The spin of seven strongly repelling electrons on an eight-dot piece of the triangular lattice

The dots, with one orbital each, lie on a triangular grid:

 1   2   3   4
       5   6   7
             8

The 12 nearest-neighbour bonds are 1–2–3–4, 5–6–7–8, 2–5, 3–5, 3–6, 4–6, 4–7 and 6–8. The Hamiltonian is H = −t Σ hᵢⱼ + U Σ nᵢ↑nᵢ↓, where hᵢⱼ = Σσ (c†ᵢσ cⱼσ + h.c.) hops along a bond. Here t = 1, so energies are in units of t.

This finite Hubbard model holds seven electrons, and E(S) is its lowest energy with total spin S. Which spin does the ground state have at large U, and from which U on can that be proved?

Each U that suffices for the proof is rounded up, as are bounds marked ≤. Ratios come from the printed numbers.

The one-electron levels are −3.41200, −1.75450, −0.48296, −0.09866, 1 (twice), 1.79396 and 1.95416. The fully polarized state fills the lowest seven, for an energy of −1.9542 at any U. There is one hole, and the product of the matrix elements −t is negative around the loop through dots 2, 3 and 5, so Nagaoka's sign condition fails. Let T be the hopping, P project on states with no doubly occupied dot, and Q = 1 − P. At U = ∞ only PTP is left.

S | multiplets in P | in Q | lowest of T | lowest of PTP
1/2 | 112 | 2240 | −11.3976 | −2.92127
3/2 | 112 | 1232 | −9.9146 | −2.88053
5/2 | 48 | 168 | −7.1601 | −2.70519
7/2 | 8 | 0 | −1.9542 | −1.95416

The doublet wins at U = ∞, and since that state feels no repulsion, its energy E* ≈ −2.92127 is an upper bound at every U. For another spin, let γ be the height of PTP above E*, and κ the depth of T below E*, so that Q(H − E*)Q ≥ U − κ. With B = QTP, the Schur complement shows that this spin lies above E* once U > κ + ‖B(PTP − E*)⁻¹B†‖, and more crudely once U > κ + ‖B‖²/γ. For S = 3/2 the crude value is about 6.9933 + 22.51/0.04074. Keeping all of QHQ gives the exact U at which the spin passes E*. Each value is rounded up and verified (1.2 s in all), and covers every larger U. S = 7/2 has no states in Q, and stays above E*.

S | κ | γ | ‖B‖² | U that suffices: crude | with the resolvent | with all of QHQ
3/2 | 6.9933 | 0.04074 | 22.51 | 560 | 526 | 518
5/2 | 4.2388 | 0.21608 | 15.24 | 74.8 | 72.8 | 67.3

So the ground state is a doublet for every U ≥ 518. The crude test asks for 1.08 times that, and the resolvent for 1.02 times. The doublet's own energy is lower at finite U, and an upper bound found at one U holds for all smaller U. Using it in place of E* extends the proof a step at a time.

from U | E(1/2) ≤ | first other spin to reach it | proved down to U
518 | −2.9667 | 3/2 | 245
245 | −3.0177 | 3/2 | 154
154 | −3.0754 | 3/2 | 108
108 | −3.1420 | 3/2 | 79.9
79.9 | −3.2208 | 3/2 | 61.2
61.2 | −3.3135 | 3/2 | 47.9
47.9 | −3.4231 | 3/2 | 38
38 | −3.5536 | 3/2 | 30.4

Together these prove S = 1/2 for all U ≥ 30.4, where we stop. Uncertified values of E(S) − E*, for the spins that depend on U, are:

U | S = 1/2 | S = 3/2 | S = 5/2
10 | −2.214 | −1.817 | −1.064
20 | −1.182 | −0.959 | −0.478
50 | −0.481 | −0.374 | −0.073
100 | −0.239 | −0.169 | 0.070
200 | −0.118 | −0.064 | 0.143
500 | −0.047 | −0.001 | 0.187
1000 | −0.024 | 0.020 | 0.201

Other electron numbers N < 8 go the same way. Near ties at U = ∞ are left undecided.

N | E* | other S | κ | γ | ‖B‖² | U with the resolvent | with all of QHQ
2 | −5.6307 (S = 0) | 1 | −0.4642 | 0.4642 | 0.00 | 0 | 0
3 | −6.5799 (S = 1/2) | 3/2 | −0.9304 | 0.9304 | 0.00 | 0 | 0
4 | −6.7844 (S = 0) | 1 | 2.2771 | 0.1461 | 16.24 | 86.5 | 80.4
4 | the same | 2 | −1.0363 | 1.0363 | 0.00 | 0 | 0
5 | −6.2179 (S = 1/2) | 3/2 | 2.9422 | 0.2625 | 16.30 | 58.8 | 53.1
5 | the same | 5/2 | −1.4698 | 1.4698 | 0.00 | 0 | 0
6 | −4.979 (S = 0 or 1, within 0.01) | – | – | – | – | – | –